Sums of squares for the gap of an AKLT chain with uniaxial anisotropy

On an infinite chain with the spin-1 states |+⟩, |0⟩, |−⟩, Ω has amplitudes ⋯A(s₁)A(s₂)⋯, where
A(+) = [[0,3/2], [0,0]]
A(0) = [[1,0], [0,−1]]
A(−) = [[0,0], [−1,0]]
In H = Σhᵢ, each h projects 2 adjacent sites on the kernel of their density matrix in Ω. Bound the bulk gap Δ.

All bounds are rounded outwards (lower ones down, upper ones up). The percentage width comes from the printed bounds, as does the percentage after “at least”, which is rounded down.

The entries of A(s₁)A(s₂) give the 2-site states that occur in Ω:
(1,1): −(3/2)|+−⟩ + |00⟩
(1,2): −(3/2)|+0⟩ + (3/2)|0+⟩
(2,1): |0−⟩ − |−0⟩
(2,2): |00⟩ − (3/2)|−+⟩
They span 4 of 9 dimensions. Products of length 2 span all 2×2 matrices and 3 sites have exactly 4 zero-energy states. So on any longer stretch those differ only by their end indices, and Ω is the infinite chain's only one. The range of h, split into the parts P that it does not mix, is the orthogonal complement, spanned by these orthogonal vectors (squared norms in brackets):
P₁: φ₁ = |++⟩ (1)
P₂: φ₂ = |−−⟩ (1)
P₃: φ₃ = |+0⟩ + |0+⟩ (2)
P₄: φ₄ = 2|+−⟩ + 3|00⟩ + 2|−+⟩ (17)
P₅: φ₅ = |0−⟩ + |−0⟩ (2)

The transfer map E(X) = ΣA(s)XA(s)ᵀ is [[4,9], [4,4]]/4 on X₁₁,X₂₂ and −1 on X₁₂ (likewise transposed). From (x + 1)²(2x + 1)(2x − 5) = 0 its top eigenvalue is λ = 5/2, with left eigenvector L = diag(2, 3) and right R = diag(3, 2). The next in modulus is −1, so the correlation length is 1.09.

Upper bound. Superpose, with phases zˣ = e^(ikx), the states in which site x has B in place of A, where B(+) = 0, B(0) = e₁₂, B(−) = e₁₁ in matrix units eᵢⱼ. A term of H feels only the copies with B under it, and each φ with N ≠ 0 contributes:
φ | N = ⟨φ|BA + zAB⟩ | tr(N†LNR)/‖φ‖²
φ₂ | −ze₂₁ | 9
φ₄ | 3ze₁₂ | 36/17
φ₅ | ze₁₁ − ze₂₂ | 6
The sum 291/17, over λ²tr(LR) = 75, is the energy per site: 97/425 at k = π. Copies 0,1,2,3 sites apart overlap by 1/3, −2/15, 4/75, −8/375, and the Fourier sum of all overlaps is the squared norm per site, 7/9. So Δ ≤ 0.294. The single mode Σₓe^(ikx)(Oₓ − ⟨O⟩)Ω with O = Sᶻ and k = π gives 232/425. Optimizing B on 1, 2, 3, 4, 5 sites (8, 24, 72, 216, 648 parameters, 3 s) gives Δ ≤ 0.293, 0.2816, 0.28111, 0.28106, 0.28106 at k = π.

A short certificate, checked exactly, is M = 0.5{h₁,h₂} + 0.5{h₂,h₃} + {h₁,h₃} + ΣᵢΣ_P aᵢ(P) Pᵢ ≥ 0, where h = ΣP:
P | a₁, a₂, a₃ | 1 − Σa
P₁, P₂ | 0.2, 0.35, 0.23 | 0.22
P₃, P₄, P₅ | 0.15, 0.45, 0.18 | 0.22
The anticommutators have total weight 1 at each distance up to 2, as in H², and farther terms commute and have products ≥ 0. So the translates of M add up to at most H² − 0.22H, and Δ ≥ 0.22.

Lower bounds. Let εₘ be the least nonzero level of m consecutive terms with open ends. Terms more than 1 apart commute, so their products are ≥ 0, and ‖h‖ ≤ 1. Squaring the block and adding its translates, as Knabe did, then gives Δ ≥ (mεₘ − 1)/(m − 1). Gosset and Mozgunov's weights j(m + 1 − j) on the terms give (28/27)(ε₆ − 3/28) at m = 6. More flexibly, a semidefinite program makes Σᵢⱼhᵢhⱼ/(m − |i − j|) − γΣhᵢ/m + Y⊗1 − 1⊗Y ≥ 0 on the block, where Y acts on the excited states of m − 1 terms, within each class of strings that they connect. Over all translates Y cancels and only distant products are missing, so H² ≥ γH and Δ ≥ γ.
m | largest matrix | εₘ ≥ | Knabe | Gosset–Mozgunov | unknowns in Y | γ | seconds
2 | 7 | 1/2 | none | none | 5 | none | 0.02
3 | 19 | 0.4067 | 0.110 | 0.148 | 59 | 0.243 | 0.08
4 | 51 | 0.3640 | 0.152 | 0.195 | 525 | 0.2768 | 0.3
5 | 141 | 0.3414 | 0.176 | 0.217 | 4407 | 0.28032 | 19
6 | 393 | 0.3270 | 0.1924 | 0.228 | – | not run | 0.3

What mattered at m = 4. Each version of that inequality is limited by a worst block state (uncertified), whose products at distance 0, 1, … add up to about the best γ, in units of its energy. With Y = 0 it has 15, 35, 35, 15% of its energy on successive terms (averaged over degenerate states), whereas Y forces equal shares.
version | % of its energy in the leading parts of h | products by distance | γ
Y = 0 | P₁: 29, P₂: 29, P₃: 16, P₅: 16, the rest: 10 | 1.000, −0.870, 0.039, 0.0004 | 0.169
no products beyond distance 1 | P₁: 25, P₂: 25, P₃: 18, P₅: 18, the rest: 14 | 1.000, −0.837 | 0.162
full | P₁: 28, P₂: 28, P₃: 16, P₅: 16, the rest: 12 | 1.000, −0.761, 0.038, 0.001 | 0.2768
The best trial state puts 27.7, 27.7, 16.8, 11.0, 16.8% of its energy in P₁, P₂, P₃, P₄, P₅ (averaged over 2 degenerate ones).

So 0.28032 ≤ Δ ≤ 0.28106, a width of 0.26% of the upper bound. The level ε₆ exceeds Δ by at least 16%. A ring of 9 sites has gap 0.318 (uncertified), but these bounds are for the infinite chain.